Extinction rate of a population with infection, pair reproduction and death by crowding

Each site of an infinite chain is empty (0) or holds a particle (1). Strings of adjacent sites change as follows:
1 → 0 at rate 1
10 → 11 and 01 → 11 at rate 0.25 each
110 → 111 and 011 → 111 at rate 0.5 each
111 → 101 at rate 0.75
Bound the gap α above the empty state: the supremum of the rates at which the mean particle number decays exponentially from every finite start.

Bounds are rounded outwards (lower ones down, upper ones up). Percentages come from the printed bounds.

Let [w] count the occurrences of a pattern w, with * for any site, and let a prime denote the expected rate of change. Empty sites can be eliminated, as in [10] = [1] − [11]. Then
[1]′ = −0.5[1] + 0.5[11] − 1.75[111]
[11]′ = 0.5[1] − 1.5[11] + 0.5[1*1] − 3[111] + 0.5[1*11] + 0.5[11*1] − [1111]
[1*1]′ = 1.5[11] − 2[1*1] − 1.5[111] + 0.5[1**1] − 0.25[1*11] − 0.25[11*1] − 1.5[1111] + 0.5[1**11] − 0.5[1*111] + 0.5[11**1] − 0.5[111*1]
[111]′ = 1.5[11] + 0.5[1*1] − 5.75[111] + 0.75[1*11] + 0.75[11*1] − 3[1111] + [11*11] − [11111]

Lower bounds. These equations need not close. It is enough to find a combination F, at least a multiple of the particle number, with F′ ≤ −γF in every finite configuration; then α ≥ γ.
- F = [1] has F′ = −0.5[1] + 0.5[11] − 1.75[111]. On the configurations 1, 11, 101, 111, 1001, 1011, 1101, 1111, −F′/F is 0.50, 0.25, 0.50, 0.75, 0.50, 0.33, 0.33, 1.00. In general −F′ − 0.25F = 0.25[010] + 1.5[111] ≥ 0, so α ≥ 0.25.
- F = 20[1] + [11] − [1*1] − 5[111] = 15[1] + 4[01] + [001] + 6[011] has F′ = −9.5[1] − 0.5[11] − 7.75[111] − 0.5[1**1] − 3[1*11] − 3[11*1] + 15.5[1111] − 0.5[1**11] + 0.5[1*111] − 0.5[11**1] − 5[11*11] + 0.5[111*1] + 5[11111]. On the configurations 1, 11, 101, 111, 1001, 1011, 1101, 1111, −F′/F is 0.48, 0.48, 0.49, 0.67, 0.49, 0.54, 0.54, 0.65. In general −F′ − 0.47F = 0.1[1] + 0.03[11] + 0.47[101] + 1.57[111] + 9[0111] + 0.5[1001] + 3.5[1011] + 3.5[1101] + 0.5[10011] + 0.5[11001] + 6[11011] ≥ 0, so α ≥ 0.47.

Upper bounds. Ending the process once its particles span more than 3 sites only speeds the decay. The shapes 1, 11, 101, 111 then have the generator G = [[−1.5,0.5,0,0], [2,−3.5,0,1.5], [2,0,−3,0.5], [0,2,1.75,−5.25]]. The vector f = (18, 24, 21, 19) has −Gf = (15, 19.5, 17.5, 15) ≤ 0.834f, so α ≤ 0.834. Widths 2, 4, 6, 9, 12 with f optimized give 1.09, 0.690, 0.577, 0.5383, 0.53257 (the last in 4 s).

An F with F′ ≥ −γF likewise gives α ≤ γ. Linear programs over the patterns up to each length, verified in integers, give:
length | α ≥ | α ≤ | seconds
1 | 0.250 | 1.75 | 0.1
2 | 0.250 | 0.842 | 0.2
3 | 0.483 | 0.670 | 0.2
4 | 0.5262 | 0.597 | 0.2
5 | 0.5303 | 0.561 | 0.3
6 | 0.5313 | 0.546 | 0.6
8 | 0.53159 | 0.5351 | 11

So 0.53159 ≤ α ≤ 0.53257, a width of 0.18% of the upper bound. Counts of single sites reach 47% of the upper bound.